Density-matrix bounds for HAlSe as Se–Al–H bends, (6e, 5o)

The model geometry is linear, with these bond lengths in Å: Al–Se 2.12; Al–H 1.57. From there the angle Se–Al–H is set to θ = 90°, 105°, 120°, 135°, 150°, 165° and 180°. At each point H is the Coulomb Hamiltonian of 6 electrons in the 5 natural orbitals of a ¹A′ CASSCF/cc-pVDZ solution, with 21 inner orbitals (16 a′, 5 a″) kept full. This finite model is defined by its integrals in double precision, and its lower bounds say nothing about the continuum.

Orbitals at 165° (Cs labels; main atomic weights):
1 (a′): on Se; Se 4p 48%, Se 4s 44%
2 (a″): π(Al–Se); Se 4p 81%, Al 3p 18%
3 (a′): mixed; Se 4p 69%, Al 3p 13%
4 (a′): mixed; Al 3p 37%, Se 4p 26%, non-valence 16%
5 (a″): π*(Al–Se); Al 3p 56%, Se 4p 17%, non-valence 27%

E(θ) is H's lowest singlet eigenvalue, in millihartree (mEh) from −2642.336 hartree. The correlation energy will mean its depth below the restricted Hartree–Fock solution of H that is reached from Φ, the closed-shell determinant of these orbitals with most weight in that state. How do the lower bounds hold up along this path, and do MP2 or coupled cluster fall below them?

Energy bounds are rounded outwards (lower ones down, upper ones up), and MP2, CCSD and CCSD(T) energies towards E. The bounds' gaps, and the percentages that follow, come from the printed numbers.

⟨H⟩ is linear in the one- and two-electron density matrices (the moments), so its minimum under conditions that every state obeys is a lower bound, here certified in interval arithmetic. The minimizing moments are called the optimum. With annihilators a, occupations n = a†a and their total N, ⟨B†B⟩ ≥ 0 for any linear combination B of monomials aa (D), a†a† (Q) or a†a (G). For aaa (T1) or a†aa (T2), the three-electron terms cancel in ⟨B†B + BB†⟩ ≥ 0. The moments are spin-invariant, and obey the sum rules ⟨X(N − 6)⟩ = ⟨XS_z⟩ = 0 for X = 1 or a†a.

Full CI gives the trial state Ψ (¹A′), which is numerically exact, so the gaps below are the lower bounds' own slack.
θ | natural occupations | weight of Φ | correlation energy | E ≤
90° | 2.00 1.97 1.76 0.24 0.03 | 0.87 | 55.9 | 25.181
105° | 2.00 1.97 1.85 0.15 0.04 | 0.91 | 49.2 | 7.355
120° | 2.00 1.96 1.90 0.10 0.04 | 0.93 | 43.8 | −8.513
135° | 2.00 1.97 1.93 0.07 0.04 | 0.95 | 39.9 | −20.974
150° | 2.00 1.97 1.94 0.05 0.04 | 0.96 | 36.8 | −29.587
165° | 2.00 1.97 1.96 0.04 0.04 | 0.96 | 34.3 | −34.215
180° | 2.00 1.97 1.96 0.03 0.03 | 0.97 | 32.3 | −34.708

Lower bounds, with each gap as a share of the correlation energy:
θ | DQ | DQG | DQG+T1 | DQG+T1+T2
90° | −57.8 (148%) | 22.30 (5.2%) | 23.893 (2.3%) | 25.074 (0.19%)
105° | −80.4 (178%) | 4.83 (5.1%) | 6.090 (2.6%) | 7.247 (0.22%)
120° | −94.4 (196%) | −10.58 (4.7%) | −9.594 (2.5%) | −8.612 (0.23%)
135° | −102.4 (204%) | −22.701 (4.3%) | −21.849 (2.2%) | −21.055 (0.20%)
150° | −106.0 (208%) | −31.080 (4.1%) | −30.295 (1.9%) | −29.653 (0.18%)
165° | −105.9 (209%) | −35.536 (3.9%) | −34.804 (1.7%) | −34.269 (0.16%)
180° | −102.2 (209%) | −35.918 (3.7%) | −35.210 (1.6%) | −34.754 (0.14%)
mean seconds | 0.03 | 0.06 | 0.09 | 0.3

Next is the DQG optimum, uncertified. An eigenvalue is the least value of a condition's mean square over B with coefficients of norm 1 (– if above −10⁻⁵).
θ | DQG gap | largest difference from Ψ's occupations | T1 eigenvalue | T2 eigenvalue | gap closed by T1
90° | 2.881 | 0.011 | −0.0060 | −0.011 | 55%
105° | 2.525 | 0.013 | −0.0063 | −0.011 | 50%
120° | 2.067 | 0.0091 | −0.0049 | −0.0080 | 48%
135° | 1.727 | 0.0064 | −0.0047 | −0.0070 | 49%
150° | 1.493 | 0.0049 | −0.0044 | −0.0067 | 53%
165° | 1.321 | 0.0037 | −0.0037 | −0.0057 | 55%
180° | 1.210 | 0.0028 | −0.0031 | −0.0048 | 59%

At 90°, where the DQG gap is largest in mEh, Ψ has the leading weights |22200⟩ 0.866, |22020⟩ 0.110, |21111⟩ 0.012 (digits are occupations of that point's natural orbitals, in order). The DQG optimum violates T2, for example on orbitals 2 [π(Al–Se)], 3 [in-plane π(Al–Se)] and 5 [π*(Al–Se)]. Take B₁ = a†₅↓a₅↑a₂↑ and B₂ = a†₃↓a₃↑a₂↑ (braces are anticommutators).
rounded mean of | Ψ | DQG
{B₁†, B₁} = n₂↑n₅↑(1−n₅↓) + (1−n₂↑)(1−n₅↑)n₅↓ = n₅↓ + n₂↑n₅↑ − n₂↑n₅↓ − n₅↑n₅↓ | 0.0023 | 0.0010
{B₂†, B₂} = n₂↑n₃↑(1−n₃↓) + (1−n₂↑)(1−n₃↑)n₃↓ | 0.0022 | −0.0002
{B₁†, B₂} = [n₂↑ + (1−n₂↑)]a†₃↓a†₅↑a₅↓a₃↑ = a†₃↓a†₅↑a₅↓a₃↑ | 0.0020 | 0.0035
The last column's −0.0002 for B₂ is already impossible, and the cross term makes it worse. For B = B₁ − B₂, ⟨B†B + BB†⟩ = 0.0010 − 0.0002 − 2×0.0035 = −0.0062, against 0.0005 in Ψ. Alone, this 2×2 block gives E ≥ 22.64, closing 12% of the gap.

That optimum also violates T1, for example on orbitals 3 [in-plane π(Al–Se)], 4 [in-plane π*(Al–Se)] and 5 [π*(Al–Se)]. Take B₁ = a₅↓a₄↑a₃↑ and B₂ = a₅↑a₄↑a₃↓.
rounded mean of | Ψ | DQG
{B₁†, B₁} = n₃↑n₄↑n₅↓ + (1−n₃↑)(1−n₄↑)(1−n₅↓) = 1 − n₃↑ − n₄↑ − n₅↓ + n₃↑n₄↑ + n₃↑n₅↓ + n₄↑n₅↓ | 0.0024 | 0.0018
{B₂†, B₂} = n₃↓n₄↑n₅↑ + (1−n₃↓)(1−n₄↑)(1−n₅↑) | 0.0020 | 0.0001
{B₁†, B₂} = [n₄↑ + (1−n₄↑)]a†₃↑a†₅↓a₅↑a₃↓ = a†₃↑a†₅↓a₅↑a₃↓ | 0.0020 | 0.0035
In the last column the cross term's size exceeds the Cauchy–Schwarz limit √(0.0018×0.0001) = 0.0004. For B = B₁ − B₂, ⟨B†B + BB†⟩ = 0.0018 + 0.0001 − 2×0.0035 = −0.0051, against 0.0004 in Ψ. Alone, this 2×2 block gives E ≥ 22.55, closing 8.7% of the gap.

At 165°, Ψ has the leading weights |22200⟩ 0.962, |21111⟩ 0.013, |22020⟩ 0.013. The DQG optimum violates T2, for example on orbitals 2 [π(Al–Se)], 3, 4 [mixed] and 5 [π*(Al–Se)]. Take B₁ = a†₄↓a₅↑a₄↑ and B₂ = a†₂↓a₄↑a₃↑.
rounded mean of | Ψ | DQG
{B₁†, B₁} = n₄↑(1−n₄↓)n₅↑ + (1−n₄↑)n₄↓(1−n₅↑) = n₄↓ − n₄↑n₄↓ + n₄↑n₅↑ − n₄↓n₅↑ | 0.0045 | 0.0050
{B₂†, B₂} = (1−n₂↓)n₃↑n₄↑ + n₂↓(1−n₃↑)(1−n₄↑) | 0.0026 | 0.0004
{B₁†, B₂} = −[n₄↑ + (1−n₄↑)]a†₂↓a†₅↑a₄↓a₃↑ = −a†₂↓a†₅↑a₄↓a₃↑ | 0.0028 | 0.0042
In the last column the cross term's size exceeds the Cauchy–Schwarz limit √(0.0050×0.0004) = 0.0014. For B = B₁ − B₂, ⟨B†B + BB†⟩ = 0.0050 + 0.0004 − 2×0.0042 = −0.0030, against 0.0015 in Ψ. Alone, this 2×2 block gives E ≥ −35.398, closing 10% of the gap.

That optimum also violates T1, for example on orbitals 2 [π(Al–Se)], 3, 4 [mixed] and 5 [π*(Al–Se)]. Take B₁ = a₄↓a₄↑a₂↑ and B₂ = a₅↑a₄↑a₃↓.
rounded mean of | Ψ | DQG
{B₁†, B₁} = n₂↑n₄↑n₄↓ + (1−n₂↑)(1−n₄↑)(1−n₄↓) = 1 − n₂↑ − n₄↑ − n₄↓ + n₂↑n₄↑ + n₂↑n₄↓ + n₄↑n₄↓ | 0.0209 | 0.0220
{B₂†, B₂} = n₃↓n₄↑n₅↑ + (1−n₃↓)(1−n₄↑)(1−n₅↑) | 0.0046 | 0.0039
{B₁†, B₂} = [n₄↑ + (1−n₄↑)]a†₂↑a†₄↓a₅↑a₃↓ = a†₂↑a†₄↓a₅↑a₃↓ | 0.0095 | 0.0107
In the last column the cross term's size exceeds the Cauchy–Schwarz limit √(0.0220×0.0039) = 0.0093. For B = B₁ − 2B₂, ⟨B†B + BB†⟩ = 0.0220 + 4×0.0039 − 4×0.0107 = −0.0052, against 0.0013 in Ψ. Alone, this 2×2 block gives E ≥ −35.444, closing 7.0% of the gap.

At 180°, Ψ has the leading weights |22200⟩ 0.967, |21111⟩ 0.012, |22020⟩ 0.0095. The DQG optimum violates T2, for example on orbitals 2 [π(Al–Se)], 3 [mixed], 4 [σ*(Al–Se)] and 5 [π*(Al–Se)]. Take B₁ = a†₄↓a₅↑a₄↑ and B₂ = a†₂↓a₄↑a₃↑.
rounded mean of | Ψ | DQG
{B₁†, B₁} = n₄↑(1−n₄↓)n₅↑ + (1−n₄↑)n₄↓(1−n₅↑) = n₄↓ − n₄↑n₄↓ + n₄↑n₅↑ − n₄↓n₅↑ | 0.0044 | 0.0046
{B₂†, B₂} = (1−n₂↓)n₃↑n₄↑ + n₂↓(1−n₃↑)(1−n₄↑) | 0.0028 | 0.0008
{B₁†, B₂} = −[n₄↑ + (1−n₄↑)]a†₂↓a†₅↑a₄↓a₃↑ = −a†₂↓a†₅↑a₄↓a₃↑ | −0.0029 | −0.0039
In the last column the cross term's size exceeds the Cauchy–Schwarz limit √(0.0046×0.0008) = 0.0019. For B = B₁ + B₂, ⟨B†B + BB†⟩ = 0.0046 + 0.0008 − 2×0.0039 = −0.0024, against 0.0014 in Ψ. Alone, this 2×2 block, the better of two tried, gives E ≥ −35.797, closing 10% of the gap.

MP2, CCSD (iterated from the CISD amplitudes) and CCSD(T) are floating-point values for the same H, on the restricted Hartree–Fock solution that Φ relaxes to.
θ | HOMO–LUMO gap (hartree) | MP2 | CCSD | CCSD(T)
90° | 0.29 | 44.7 | 25.74 | 25.354
105° | 0.34 | 22.0 | 8.24 | 7.59
120° | 0.38 | 3.2 | −7.65 | −8.27
135° | 0.43 | −11.0 | −20.26 | −20.77
150° | 0.48 | −20.8 | −29.04 | −29.419
165° | 0.54 | −26.2 | −33.81 | −34.081
180° | 0.57 | −27.4 | −34.41 | −34.601
All the values shown lie above the upper bounds, and so above E.

One point's lower bound and another's upper bound enclose E(90°) − E(180°), which the trial energies put at 59.889.
conditions | at least | at most | width over that
DQG | 22.30 − (−34.708) = 57.008 | 25.181 − (−35.918) = 61.099 | 6.8%
DQG+T1 | 23.893 − (−34.708) = 58.601 | 25.181 − (−35.210) = 60.391 | 3.0%
DQG+T1+T2 | 25.074 − (−34.708) = 59.782 | 25.181 − (−34.754) = 59.935 | 0.26%
DQG+T1+T2 proves that 180° is the lowest of these points in this orbital space, whereas DQG+T1 cannot rule out 165°.